Temple's bound with a proved gap for a 16-site piece of the square lattice in the Hubbard model

The sites, with one orbital each, lie on a square grid:

 1   2
 3   4   5   6
     7       8   9  10
    11  12  13  14  15
        16

The 19 nearest-neighbour bonds are 1–2, 3–4–5–6, 8–9–10, 11–12–13–14–15, 1–3, 2–4, 4–7, 6–8, 7–11, 8–13, 9–14, 10–15 and 12–16. The Hamiltonian is H = −Σ tᵢⱼhᵢⱼ + U Σ nᵢ↑nᵢ↓, where hᵢⱼ = Σσ (c†ᵢσ cⱼσ + h.c.) hops along a bond. The hopping tᵢⱼ is −0.2 on the diagonals 1–4, 2–3, 2–5, 3–7, 5–7, 5–8, 6–9, 7–12, 8–12, 8–14, 9–13, 9–15, 10–14, 11–16 and 13–16, and 1 on the other bonds, with U = 8.

With three electrons and total spin 1/2, this finite lattice model has 1,360 multiplets, with energies E₀ ≤ E₁ ≤ …. We bound E₀ from both sides, using only products of the Hamiltonian with vectors.

Bounds are rounded outwards: lower ones (including Temple's ρ) down, and upper ones (the mean energies) up. Differences and percentages come from the printed numbers.

Temple's inequality says that a state with mean energy m and variance σ² gives E₀ ≥ m − σ²/(ρ − m), provided that m < ρ ≤ E₁. It follows from ⟨(H − E₀)(H − ρ)⟩ ≥ 0. A Ritz value for E₁ is an upper bound, so it can't serve as ρ. But the repulsion is positive, so no level Eⱼ falls as U grows, and at U = 0 all are known. The one-electron levels are −2.2433, −2.0871, −1.6276, −1.4228, −1.1500, −0.8537, −0.6461, −0.2329, −0.2000, 0.1988, 0.3071, 1.0121, 1.4471, 1.9141, 2.6111 and 2.9734. Listing their occupations from the lowest up, the free doublets begin:

level | occupations | energy
E₀ | 21 | −6.5737
E₁ | 12 | −6.4175
E₂ | 201 | −6.1142
E₃–E₄ | 111 | −5.9580
E₅ | 2001 | −5.9094

The free E₁ gives ρ = −6.418, but at U = 8 the best trial state has m = −6.178313, which is above it. So start from E₃ ≥ −5.959 and raise U in steps, with the start and the steps planned from the numerical low spectrum up to the final U. Eⱼ ≥ x means that at most j levels lie below x, so finding i of them in a window under x leaves at most j − i below the window, there and at all larger U. Residuals verify each value to 10⁻⁴ (0.01 s in all, without the planning).

U | known | eigenvalues found below that | conclusion
1.35 | E₃ ≥ −5.959 | −5.9623 | E₂ ≥ −5.963
8 | E₂ ≥ −5.963 | −5.98093 | E₁ ≥ −5.982

So ρ = −5.982 is valid at U = 8, whereas such a chain from E₂ is estimated to end near −6.12. The trial states are Lanczos vectors grown from the free ground doublet, which has Σ⟨nᵢ↑nᵢ↓⟩ = 0.00021 + 2×0.00065 + 0.00712 + 0.00076 + 0.00140 + 0.00073 + 0.02237 + 0.03106 + 0.00587 + 0.00080 + 0.00319 + 0.03625 + 0.04176 + 0.00694 + 0.00001 = 0.15977, and so m ≈ −6.5737 + 8×0.15977. The tridiagonal matrix begins with −5.30, 5.46, 0.21, −0.82, 1.92 on its diagonal and 2.93, 2.93, 2.58, 2.76 beside it. Lehmann's bound is Temple's for the vector of the same Krylov space that makes it highest. Widths are shares of the 0.883 that m gains in all.

Lanczos steps | m ≥ E₀ | σ² | ρ − m | Temple | width | Lehmann | width
0 | −5.295 | 8.59 | −0.687 | no bound | – | no bound | –
1 | −6.042 | 0.525 | 0.060 | −14.8 | 992% | −14.5 | 958%
2 | −6.1348 | 0.106 | 0.1528 | −6.83 | 79% | −6.72 | 66%
3 | −6.160 | 0.0452 | 0.178 | −6.42 | 29% | −6.33 | 19%
4 | −6.167 | 0.0285 | 0.185 | −6.33 | 18% | −6.245 | 8.8%
6 | −6.173 | 0.00937 | 0.191 | −6.223 | 5.7% | −6.194 | 2.4%
8 | −6.1767 | 0.00487 | 0.1947 | −6.202 | 2.9% | −6.1834 | 0.76%
10 | −6.177934 | 0.00113 | 0.195934 | −6.1838 | 0.66% | −6.1802 | 0.26%
12 | −6.17819 | 0.000334 | 0.19619 | −6.1799 | 0.19% | −6.17887 | 0.077%
15 | −6.17829 | 0.000055 | 0.19629 | −6.17858 | 0.033% | −6.17841 | 0.014%
20 | −6.178313 | 0.0000057 | 0.196313 | −6.178343 | 0.0034% | −6.178322 | 0.0010%

Taking E₀ ≈ −6.178313, after four steps the upper bound is off by 0.011 and Temple's by 0.15. The inequality allows the admixed states to sit at ρ, 0.196 above E₀, while their typical excitation energy σ²/(m − E₀) is 0.0285/0.011 ≈ 2.6. Temple's last bound is −6.178343, and Lehmann's best gives −6.178322 ≤ E₀ ≤ −6.178313. This doublet is nondegenerate, with the next at least 0.196313 higher.